Rydberg blockade on an 18-site patch of the triangular lattice, at detuning Δ = 6

18 atoms sit on a triangular grid of spacing 1 (dots are empty):
   .   1   .
 .   2   3   .
   4   5   6
 7   8   9  10
  11  12  13
 .  14  15   .
   .  16   .
 .  17  18   .
A radius of 1.3 blockades 36 pairs. No such pair may be doubly excited. In units of half the Rabi frequency, H = −Σ σˣᵢ − Δk on the allowed configurations, where k counts excited atoms and Δ = 6. Bound the lowest energy E₀.

Bounds, including those on Hψ/ψ, ⟨k⟩ and the cliques' levels, are rounded outwards (lower ones down, upper ones up). Widths come from the printed bounds.

Keeping the blockade only inside the cliques {1,3}, {2,4,5}, {6,9,10}, {7,8,11}, {12,13,15}, {14}, {16,17,18} enlarges the space, which can only lower the energy. Each clique is then a superatom whose drive grows as √size, with lowest level −(6 + √(36 + 4×3))/2 > −6.465, −(6 + √(36 + 4×2))/2 > −6.317 and −(6 + √(36 + 4×1))/2 > −6.163, so E₀ ≥ −5×6.465 − 6.317 − 6.163 = −44.805.

Off-diagonal elements are ≤ 0, so E₀ ≥ min Hψ/ψ for any ψ > 0 (Barta). The N(k) configurations with k excitations leave at most F(k) atoms free to be excited. Take ψ = 2.1ᵏ. Then Hψ/ψ (last column) is lowest for an excited set that leaves the most free:
k | N | such a set | its free atoms | F | −k/2.1 − 6k − 2.1F ≥
0 | 1 | {} | {1…18} | 18 | −37.8
1 | 18 | {1} | {4…18} | 15 | −37.98
2 | 117 | {1,17} | {4…15} | 12 | −38.16
3 | 344 | {1,4,6} | {11…18} | 8 | −36.23
4 | 464 | {1,5,7,10} | {12,14…18} | 6 | −38.51
5 | 250 | {1,4,6,11,13} | {16,17,18} | 3 | −38.69
6 | 34 | {1,4,6,11,13,16} | {} | 0 | −38.86
So this ψ gives E₀ ≥ −38.86. From above, ψ = 6.8ᵏ weights the rows by N×46.24ᵏ, mostly k = 5 (13.6%) and k = 6 (85.8%). The unrounded weights give ⟨k⟩ ≥ 5.852, so E₀ ≤ −(6 + 2/6.8)⟨k⟩ ≤ −36.83.

Now let ψ be any function of k. Barta gives E₀ ≥ −38.78 if every ratio r(k) = ψ(k+1)/ψ(k) has F(k)r(k) ≤ 38.78 − 6k − k/r(k−1). Rounding each down:
  r(0) = 38.78/18 → 2.154
  r(1) = (38.78 − 6 − 1/2.154)/15 → 2.154
  r(2) = (38.78 − 12 − 2/2.154)/12 → 2.154
  r(3) = (38.78 − 18 − 3/2.154)/8 → 2.423
  r(4) = (38.78 − 24 − 4/2.423)/6 → 2.188
  r(5) = (38.78 − 30 − 5/2.188)/3 → 2.164
and finally 38.78 − 36 − 6/2.164 ≈ 0.0074 ≥ 0. This is a tridiagonal eigenproblem with squared off-diagonals (k+1)F(k) = 18, 30, 36, 32, 30, 18. Rayleigh's upper bound replaces F(k) by its mean (k+1)N(k+1)/N(k), giving 18, 2²×117/18 ≈ 26.0, 3²×344/117 ≈ 26.5, 4²×464/344 ≈ 21.6, 5²×250/464 ≈ 13.5, 6²×34/250 ≈ 4.90.

Barta's and Rayleigh's bounds, each optimized separately, with parameters counted after symmetry and widths relative to the 1.5733 that driving provably gains below −36:
  ψ(k), from the two tridiagonal eigenvalues (6 parameters): [−38.7743, −36.8586], 122%
  a factor per excited atom (11 parameters): [−38.7847, −37.4091], 87%
  × a function of k (16 parameters): [−38.5182, −37.4094], 70%
  × a factor per free atom (25 parameters, 0.3 s): [−37.7347, −37.5310], 13%
  × pair factors at distance 2 in the blockade graph (43 parameters, 0.3 s): [−37.6657, −37.5452], 7.7%
  eigenvector (all 1228 configurations): [−37.5734, −37.5733]

Eigenvectors also give E₀ ≥ −36.1364 at Δ = 5.75 and −39.015 at 6.25. By concavity in Δ, the ground state's ⟨k⟩ lies between 4(37.5733 − 36.1364) = 5.7476 and 4(39.015 − 37.5733) = 5.7668. So a measurement finds one of the 34 maximum independent sets with probability ≥ ⟨k⟩ − 5 ≥ 0.7476 (numerically 0.78).